The 4fφ level of AlN¹⁹⁺ at R = 1.5 bohr

An electron in ℝ³ has H = −½Δ − 13/r_A − 7/r_B in atomic units, with A and B fixed 1.5 apart. In ξ = (r_A+r_B)/1.5 and η = (r_B−r_A)/1.5, 4fφ has axial angular momentum m = 3, no node in ξ and no node in η. We enclose the 4fφ eigenvalue E.

Bounds are rounded outwards (lower ones down, upper ones up). Gaps and percentages come from the printed numbers, unless stated otherwise.

At R = 0 the level is the 4f state of charge 20, at −25/2. At large R, 4fφ becomes A's n = 4 parabolic state with n₁ = 0, n₂ = 0, at −169/32.

With E = −(8/9)p², 2r_Ar_B(H−E) splits into
X = −∂(ξ²−1)∂ + 9/(ξ²−1) + p²(ξ²−1) − 30ξ on ξ > 1 and Y = −∂(1−η²)∂ + 9/(1−η²) + p²(1−η²) − 9η on |η| < 1.
Let α be X's lowest eigenvalue, and β Y's lowest. Both grow with p, and they cancel at the p of 4fφ. So any p and λ with α ≥ λ ≥ −β prove E ≥ −(8/9)p², and the reverse inequalities prove the reverse.

For a lower bound take p = 3.25 and λ = −19.2, and put ν = 30/2p = 60/13 and x = 6.5(ξ−1). Expand in Laguerre functions, f = x^(3/2) e^(−x/2) Σ cₖLₖ⁽³⁾(x), whose squared norms go as the binomials C(k+3,3). X is the diagonal 13(k+2) − ν(ν−1) − 30, plus D†D with D = x d/dx + x/2 − 47/13, minus 29.25/(x+13). D†D is a sum of squares that link neighbouring k. The last term is −9/4 plus more squares, since f²x/(x+13) is the minimum of (f−d)² + xd²/13 over a second series d with coefficients dₖ. Dropping the squares that reach k ≥ 2 can only lower X + 19.2. It leaves a diagonal tail ≥ 22.2 and this form, exact in the proof and rounded here:
−3.736c₀² + 37.05c₁² + (2.115c₀ + 4c₁)² + 2.25(c₀ − d₀)² + 9(c₁ − d₁)² + 0.6923(d₀ − d₁)².
Gaussian elimination, here and below on the exact form, gives the pivots 2.94 (d₀), 1.27 (c₀), 9.31 (d₁), 2.37 (c₁). Each negative one counts an eigenvalue under λ, and with no negative pivot, α ≥ −19.2.

On series Σ (2l+1)uₗPₗ⁽³⁾(η) of associated Legendre functions, Y − 19.2 has the form Σ C(l+3,6)[(2l+1)(l²+l−28.2)uₗ² + 9(l+4)(uₗ−uₗ₊₁)² + 10.5625(l+4)(l+5)(uₗ−uₗ₊₂)²/(2l+3)]. Dropping the squares that reach l ≥ 7 leaves a tail ≥ 27.8 and this symmetric 4×4 band matrix:
l | diagonal | to l+1 | to l+2 | pivot
3 | 15.32 | −63 | −65.72 | 15.3
4 | 534.4 | −504 | −484.0 | 275
5 | 3392 | −2268 | – | 933
6 | 17822 | – | – | 2856
With no negative pivot, β ≥ 19.2 and E ≥ −(8/9)(3.25)² ≥ −9.39.

For an upper bound keep every square, but set the coefficients with k ≥ 2 or l ≥ 7 to zero, which can only raise α and β. At p = 3.21, λ = −19.5 and ν = 500/107, X + 19.5 gives
−4.233c₀² + 34.43c₁² + (2.173c₀ + 4c₁)² + 4(1.173c₁)² + 2.25(c₀ − d₀)² + 9(c₁ − d₁)² + 0.7009(d₀ − d₁)² + 3.505d₁²,
which is about −1.6 at (d₀, c₀, d₁, c₁) = (4, 6, 0, −1), so α < −19.5. Y − 19.5 gives Σ C(l+3,6)[(2l+1)(l²+l−28.5)uₗ² + 9(l+4)(uₗ−uₗ₊₁)² + 10.3041(l+4)(l+5)(uₗ−uₗ₊₂)²/(2l+3)], which is about −8936 at (u₃, u₄, u₅, u₆) = (200, 32, 6, 1). So β < 19.5 and E < −9.15.

Keeping N Laguerre and L Legendre terms, and tuning p, gives these bounds on E. The spreads are the distances between the two bounds on α, and on β, at the true p.
N | L | α spread | β spread | lower | upper | gap/(−E) | time
0 | 0 | – | – | −18.7 | none | – | 9 ms
2 | 2 | 0.1 | 11 | −14.2 | −9.0 | 56% | 7 ms
2 | 4 | 0.1 | 0.4 | −9.37 | −9.21 | 1.7% | 8 ms
3 | 6 | 3×10⁻⁵ | 0.001 | −9.22223 | −9.22186 | 0.0040% | 8 ms
3 | 8 | 3×10⁻⁵ | 2×10⁻⁶ | −9.2218810 | −9.2218735 | 8.1×10⁻⁵% | 8 ms
4 | 8 | 1×10⁻⁷ | 2×10⁻⁶ | −9.22187600 | −9.22187546 | 5.9×10⁻⁶% | 6 ms
The first row, with no squares, solves 8p + 15/p − 225/p² = 29.25. With long cuts but one whole group of squares omitted, the bound is −13.1 without p²(1−η²) (42% too low), −11.5 without 9(1−η) (25% too low), −10.06 without D†D (9.1% too low) and −9.40 without the differences of the dₖ (1.9% too low).

Uncertified, the eigenfunctions of X and Y for 4fφ have ⟨ξ⟩ = 1.816, ⟨ξ²⟩ = 3.448, ⟨η⟩ = 0.318 and ⟨η²⟩ = 0.198. So ⟨1/r_A⟩ = (4/3)(1.816 + 0.318)/(3.448 − 0.198) = 0.875, ⟨1/r_B⟩ = (4/3)(1.816 − 0.318)/(3.448 − 0.198) = 0.615. Their unrounded values give ⟨−½Δ⟩ = 6.46 and, by the virial theorem, dE/dR = 1.8.

Stretching AlN¹⁹⁺ in 4fφ, cuts that reach a gap of 0.01% before rounding give:
R | p | N | L | E
0.8 | 1.9 | 3 | 5 | [−10.823, −10.821]
1.5 | 3.2 | 3 | 6 | [−9.2223, −9.2218]
2.5 | 5.0 | 3 | 8 | [−7.8929, −7.8925]
4 | 7.5 | 3 | 10 | [−6.9762, −6.9758]
6 | 11 | 3 | 12 | [−6.4301, −6.4294]
12 | 21 | 3 | 18 | [−5.8622, −5.8619]